Do the charges −1, −1.2 and 3/2 bind at masses 1, 1 and 4?

In the 3D continuum (ħ = 1), three particles with masses 1, 1 and 4 and charges −1, −1.2 and 3/2 have
H = p₁²/2 + p₂²/2 + p₃²/8 + 1.2/r₁₂ − 3/(2r₁₃) − 1.8/r₂₃.
E is the bottom of the spectrum at zero total momentum, with no exchange symmetry imposed.

Final and intermediate bounds are rounded outwards (lower ones down, upper ones up), with their coefficients rounded in the safe direction and the masses around a fixed centre up. Percentages come from the printed numbers.

1. The threshold. The atom 13 has reduced mass 0.8 and energy −0.9 and the atom 23 has reduced mass 0.8 and energy −1.296, so binding means E < −1.296. Far away, particle 1 feels −0.3/r, which guarantees some binding but not how much.

2. One exponential. Any state's mean energy bounds E from above. Put r₁₂ = x + y, r₁₃ = x + z, r₂₃ = y + z, with volume r₁₂r₁₃r₂₃ dx dy dz. For the weight exp(−αx − βy − γz), let Π = αβγ. In units of 1/Π³, the overlap (the integral of 1) is 2(α + β + γ)(αβ + αγ + βγ) − 4Π, and the integral of 1/r₁₂ is 2α²β² + (α + β + γ)Π. By parts, ψ = e^(−F) has ⟨p²⟩ = ⟨∇²F⟩/2. Between two exponentials with exponents a, b and a′, b′ at a particle, its p² gives (a + b)(a′ + b′) − (ab′ + a′b)(1 − cos θ), with θ the angle there, and the integral of 1 − cos θ₁ is 4α²(β + γ). Take ψ = exp(r₁₂/2 − 3r₁₃ − 11r₂₃/2).
ψ² has (α, β, γ) = (5, 10, 17), Π = 850 and overlap 2·32·305 − 4·850 = 16120. 1/r₁₂ gives 2·50² + 27200 = 32200, 1/r₁₃ gives 2·85² + 27200 = 41650 and 1/r₂₃ gives 2·170² + 27200 = 85000.
Then p₁² gives −(1/2)·32200 + 3·41650 = 108850, p₂² gives −(1/2)·32200 + (11/2)·85000 = 451400 and p₃² gives 3·41650 + (11/2)·85000 = 592450. The kinetic energy is (1/2)·108850 + (1/2)·451400 + (1/8)·592450 = 1416725/4 and the net attraction is −1.2·32200 + (3/2)·41650 + 1.8·85000 = 176835.
Multiplying the exponents by λ gives ⟨H⟩ ≤ 21.9716λ² − 10.9699λ. At λ ≈ 0.2496, E ≤ −10.9699²/(4·21.9716) ≤ −1.3692. That is 5.6% below −1.296.

3. Two exponentials. Take ψ = φ + 2χ/3, with φ = exp(−2r₁₃ − 6r₂₃) and χ = exp(r₁₂ − 6r₁₃ − 4r₂₃).
φ² has (α, β, γ) = (4, 12, 16), Π = 768 and overlap 2·32·304 − 4·768 = 16384. 1/r₁₂ gives 2·48² + 24576 = 29184, 1/r₁₃ gives 2·64² + 24576 = 32768 and 1/r₂₃ gives 2·192² + 24576 = 98304.
Then p₁² gives 2·32768 = 65536, p₂² gives 6·98304 = 589824 and p₃² gives 2·32768 + 6·98304 = 655360. The kinetic energy is (1/2)·65536 + (1/2)·589824 + (1/8)·655360 = 409600 and the net attraction is −1.2·29184 + (3/2)·32768 + 1.8·98304 = 191078.4.
φχ has (α, β, γ) = (7, 9, 18), Π = 1134 and overlap 2·34·351 − 4·1134 = 19332. 1/r₁₂ gives 2·63² + 38556 = 46494, 1/r₁₃ gives 2·126² + 38556 = 70308 and 1/r₂₃ gives 2·162² + 38556 = 91044. The three 1 − cos θ give 5292, 8100 and 20736.
Then p₁² gives 10·19332 + 2·5292 = 203904, p₂² gives 18·19332 + 6·8100 = 396576 and p₃² gives 80·19332 − 44·20736 = 634176. The kinetic energy is (1/2)·203904 + (1/2)·396576 + (1/8)·634176 = 379512 and the net attraction is −1.2·46494 + (3/2)·70308 + 1.8·91044 = 213548.4.
χ² has (α, β, γ) = (10, 6, 20), Π = 1200 and overlap 2·36·380 − 4·1200 = 22560. 1/r₁₂ gives 2·60² + 43200 = 50400, 1/r₁₃ gives 2·200² + 43200 = 123200 and 1/r₂₃ gives 2·120² + 43200 = 72000.
Then p₁² gives −50400 + 6·123200 = 688800, p₂² gives −50400 + 4·72000 = 237600 and p₃² gives 6·123200 + 4·72000 = 1027200. The kinetic energy is (1/2)·688800 + (1/2)·237600 + (1/8)·1027200 = 591600 and the net attraction is −1.2·50400 + (3/2)·123200 + 1.8·72000 = 253920.
Relative to φ², the other two have the weights (4/3)·(128/189)³ ≈ 0.4141744 and (4/9)·(16/25)³ ≈ 0.1165084. The sums are about 27019.25 for the norm, 635710.5 for the kinetic energy and 309108.5 for the attraction.
Multiplying the exponents by λ gives ⟨H⟩ ≤ 23.5281λ² − 11.4403λ. At λ ≈ 0.2431, E ≤ −11.4403²/(4·23.5281) ≤ −1.3906.

4. Bazley's lower bound. Since p₃² = (p₁ + p₂)² = −0.3p₁² + 3p₂²/13 + (10/13)(1.3p₁ + p₂)², the kinetic energy is at least that of masses 1.09 and 0.946 around a fixed centre. Without 1.2/r₁₂ the ground state is exp(−1.635r₁₃ − 1.7028r₂₃), at −1.22625 − 1.53252 = −2.75877, and the next level is 0.9196875 higher. The bare ground state has ⟨r₁₂⟩ = 3/3.27 + 3/3.4056 − (3·1.635² + 7·1.635·1.7028 + 3·1.7028²)/(2·3.3378³) ≤ 1.312, so by Cauchy–Schwarz 1.2/r₁₂ is at least 1.2/1.312 times its projector. That lifts this one state and leaves the next level where it is.
E ≥ −2.75877 + min(1.2/1.312, 0.9196875) ≥ −1.8442.

Result: −1.8442 ≤ E ≤ −1.3906. The system is bound by at least 1.3906 − 1.296 = 0.0946, or about 7.3% of the atom's binding energy. A large basis gives −1.3994 (uncertified), so the proof finds about 91% of the binding.
Step 3's state has ⟨1/r₁₂⟩ ≤ 0.489, ⟨1/r₁₃⟩ ≈ 0.686 and ⟨1/r₂₃⟩ ≈ 1.30. So it stays below −1.296 while the coefficient of 1/r₁₂ is under 1.2 + 0.0946/0.489 ≥ 1.39.

Second case. Three particles with masses 1, 1/4 and 1/4 and charges −1, −1.2 and 0.95 have
H = p₁²/2 + 2p₂² + 2p₃² + 1.2/r₁₂ − 0.95/r₁₃ − 1.14/r₂₃.

1. The threshold. The atom 13 has reduced mass 0.2 and energy −0.09025 and the atom 23 has reduced mass 1/8 and energy −0.081225, so binding means E < −0.09025. Far away, particle 2 feels 0.06/r, so any binding has to come from short distances.

2. One exponential. Take ψ = exp(−13r₁₃/2 − r₂₃/2).
ψ² has (α, β, γ) = (13, 1, 14), Π = 182 and overlap 2·28·209 − 4·182 = 10976. 1/r₁₂ gives 2·13² + 5096 = 5434, 1/r₁₃ gives 2·182² + 5096 = 71344 and 1/r₂₃ gives 2·14² + 5096 = 5488.
Then p₁² gives (13/2)·71344 = 463736, p₂² gives (1/2)·5488 = 2744 and p₃² gives (13/2)·71344 + (1/2)·5488 = 466480. The kinetic energy is (1/2)·463736 + 2·2744 + 2·466480 = 1170316 and the net attraction is −1.2·5434 + 0.95·71344 + 1.14·5488 = 67512.32.
Multiplying the exponents by λ gives ⟨H⟩ ≤ 106.63λ² − 6.1509λ. At λ ≈ 0.02884, E ≤ −6.1509²/(4·106.63) ≤ −0.08870. That is 1.7% above −0.09025.

3. Two exponentials. Take ψ = φ + χ/2, with φ = exp(−r₁₂ − 15r₁₃) and χ = exp(r₁₂ − 5r₁₃ − 11r₂₃).
φ² has (α, β, γ) = (32, 2, 30), Π = 1920 and overlap 2·64·1084 − 4·1920 = 131072. 1/r₁₂ gives 2·64² + 122880 = 131072, 1/r₁₃ gives 2·960² + 122880 = 1966080 and 1/r₂₃ gives 2·60² + 122880 = 130080.
Then p₁² gives 131072 + 15·1966080 = 29622272, p₂² gives 131072 and p₃² gives 15·1966080 = 29491200. The kinetic energy is (1/2)·29622272 + 2·131072 + 2·29491200 = 74055680 and the net attraction is −1.2·131072 + 0.95·1966080 + 1.14·130080 = 1858780.8.
φχ has (α, β, γ) = (20, 11, 31), Π = 6820 and overlap 2·62·1181 − 4·6820 = 119164. 1/r₁₂ gives 2·220² + 422840 = 519640, 1/r₁₃ gives 2·620² + 422840 = 1191640 and 1/r₂₃ gives 2·341² + 422840 = 655402. The three 1 − cos θ give 67200, 24684 and 119164.
Then p₁² gives 64·119164 + 10·67200 = 8298496, p₂² gives 10·119164 − 11·24684 = 920116 and p₃² gives 240·119164 − 165·119164 = 8937300. The kinetic energy is (1/2)·8298496 + 2·920116 + 2·8937300 = 23864080 and the net attraction is −1.2·519640 + 0.95·1191640 + 1.14·655402 = 1255648.28.
χ² has (α, β, γ) = (8, 20, 32), Π = 5120 and overlap 2·60·1056 − 4·5120 = 106240. 1/r₁₂ gives 2·160² + 307200 = 358400, 1/r₁₃ gives 2·256² + 307200 = 438272 and 1/r₂₃ gives 2·640² + 307200 = 1126400.
Then p₁² gives −358400 + 5·438272 = 1832960, p₂² gives −358400 + 11·1126400 = 12032000 and p₃² gives 5·438272 + 11·1126400 = 14581760. The kinetic energy is (1/2)·1832960 + 2·12032000 + 2·14581760 = 54144000 and the net attraction is −1.2·358400 + 0.95·438272 + 1.14·1126400 = 1270374.4.
Relative to φ², the other two have the weights (96/341)³ ≈ 0.02231262 and (1/4)·(3/8)³ = 27/2048. The sums are about 135131.5 for the norm, 75301960 for the kinetic energy and 1903546 for the attraction.
Multiplying the exponents by λ gives ⟨H⟩ ≤ 557.25λ² − 14.086λ. At λ ≈ 0.01264, E ≤ −14.086²/(4·557.25) ≤ −0.08901.

Result: E ≤ −0.09025, the threshold itself. The trial states reach only −0.08901, so they fail to prove binding. Their failure doesn't prove its absence.